Zero-point energy of ⁸⁰Se¹H from local energies

The ²Π state of ⁸⁰Se¹H, not rotating and with electron spin ignored, is modelled in cm⁻¹ on the whole line by

H = −43.36 d²/dx² + V, V = 33870y² − 1200y³ + 1300y⁴, y = 1 − e⁻ˣ < 1.

Here x = 1.6(r − 1.472) for a bond length r in Å, and the reduced mass 0.99527 u gives the kinetic coefficient K = 43.36. V was fitted to CCSD(T)/def2-TZVPP energies from 1.18 to 2.08 Å (rms error 4 cm⁻¹ about its unrounded minimum) and made to keep a single well outside that range; the rounded numbers define H.

Enclose the lowest eigenvalue E₀, and test the spectroscopic formulas for ⁸⁰Se¹H against it. All claims are about this model, not about experiment.

Bounds, including any figure marked "at least", are rounded outwards (lower ones down, upper ones up). Slacks and percentages come from the printed numbers.

Expanding, V = 33870(x² − 1.035x³ + 0.6749x⁴ + …). Perturbation theory then gives levels Y₀₀ + ωₑ(v + ½) − ωₑxₑ(v + ½)², with ωₑ = 2√(43.36·33870) = 2423.7188, ωₑxₑ = 43.2700 and Dunham's constant Y₀₀ = 0.8042.

A Morse curve D(y − η)² has levels (2v + 1)√(KD)(1 − η) − K(v + ½)². With D = 33618 and η = 0.00018, V minus that curve is about −0.001089 + 12.1y + 252y² − 1200y³ + 1300y⁴, which is at least −0.2 (lowest at y = −0.021). So

E₀ ≥ √(43.36·33618)·0.99982 − 43.36/4 − 0.2 ≥ 1196.0.

For A = d/dx + W(y), H = K A†A + U with U = V − KW² + K(1 − y)dW/dy, so E₀ ≥ min U. A linear W repeats the Morse comparison. A term wy² in W would cancel the −1200y³ at w ≈ −0.495, and keeps U bounded below for |w| < √(1300/43.36) = 5.48. Take

W = −0.51764 + 27.976y − 0.492y²,
U ≈ 1201.421 + 0.1298y − 45.41y² − 6.369y³ + 1290y⁴.

U has minima 1201.019 at y = −0.132 and 1201.023 at y = 0.134, so E₀ ≥ 1201.01. That removes 86% of the Morse bound's slack. It is still 0.82 under the best upper bound below, 1201.82627. In an uncertified grid solution the discarded K⟨A†A⟩ accounts for 0.0016 cm⁻¹, and the rest is the mean of U above the bound.

From above, take φ = exp(−27.47x − 28e⁻ˣ). Integrating by parts, 56⟨yⁿ⁺¹⟩ = (1.06 − n)⟨yⁿ⟩ + n⟨yⁿ⁻¹⟩, so ⟨y⟩ = 0.01893, ⟨y²⟩ = 0.017877423, ⟨y³⟩ = 0.00037594 and ⟨y⁴⟩ = 0.000944696. The kinetic energy is 43.36·27.47/2, and

E₀ ≤ ⟨H⟩ ≈ 595.54960 + 605.50833 − 0.45112 + 1.22810, at most 1201.8350.

The local energy Hφ/φ ≈ 1201.9 + 72.84y − 124.2y² − 1200y³ + 1300y⁴ has variance σ² = 73.602. Also V ≥ 33600y² − 2, which puts E₁ above 3521. Temple's inequality, E₀ ≥ ⟨H⟩ − σ²/(E₁ − ⟨H⟩), then lowers ⟨H⟩ by 73.602/(3521 − 1201.8350) ≈ 0.03174, to E₀ ≥ 1201.8031.

Now multiply φ by a polynomial F(y). Any positive ψ gives Barta's bound E₀ ≥ min Hψ/ψ, which is the factorization with W = −ψ′/ψ; a linear program chooses F for it. Temple's bound uses the F of lowest energy (Ritz's). Each slack is the distance below 1201.82627, relative to the anharmonic shift |E₀ − ωₑ/2| = 10.0.

degree ≤ | Barta | slack | Temple | slack | Ritz (upper) | time
0 | 1091 | 1110% | 1201.8031 | 0.23% | 1201.8350 | 200 ms
2 | 1186 | 158% | 1201.807 | 0.19% | 1201.8338 | 400 ms
4 | 1201.51 | 3.2% | 1201.82626 | 0.00010% | 1201.82627 | 500 ms
6 | 1201.82571 | 0.0056% | 1201.82626 | 0.00010% | 1201.82627 | 900 ms
8 | 1201.82609 | 0.0018% | 1201.82626 | 0.00010% | 1201.82627 | 1.0 s

Barta's certificate for degree ≤ 4 is F = 1 − 0.0121y + 0.003y² + 0.1704y³ + 0.0446y⁴. Its local energy dips to 3416 at y = −2.535, 1201.516 at y = −0.140 and 1201.519 at y = 0.125, while φ has an rms width of 0.13 in y. Sturm's theorem shows that neither F nor (H − 1201.51)(Fφ)/φ has a root with y ≤ 1.

Barta's bound passes Temple's for φ alone at degree 6. For ⁸⁰Se¹H the best enclosure is 1201.82626 ≤ E₀ ≤ 1201.82627 cm⁻¹. Hence ωₑ/2 = 1211.9 is too high by at least 10, ωₑ/2 − ωₑxₑ/4 = 1201.042 is too low by at least 0.78 and ωₑ/2 − ωₑxₑ/4 + Y₀₀ = 1201.8461 is too high by at least 0.019.

Gaps and ratios use the printed bounds unless stated. Intermediate decimals and uncertified values are each rounded from full precision. The final lower bound is the table's at degree 4, and the worked certificates are lower rungs.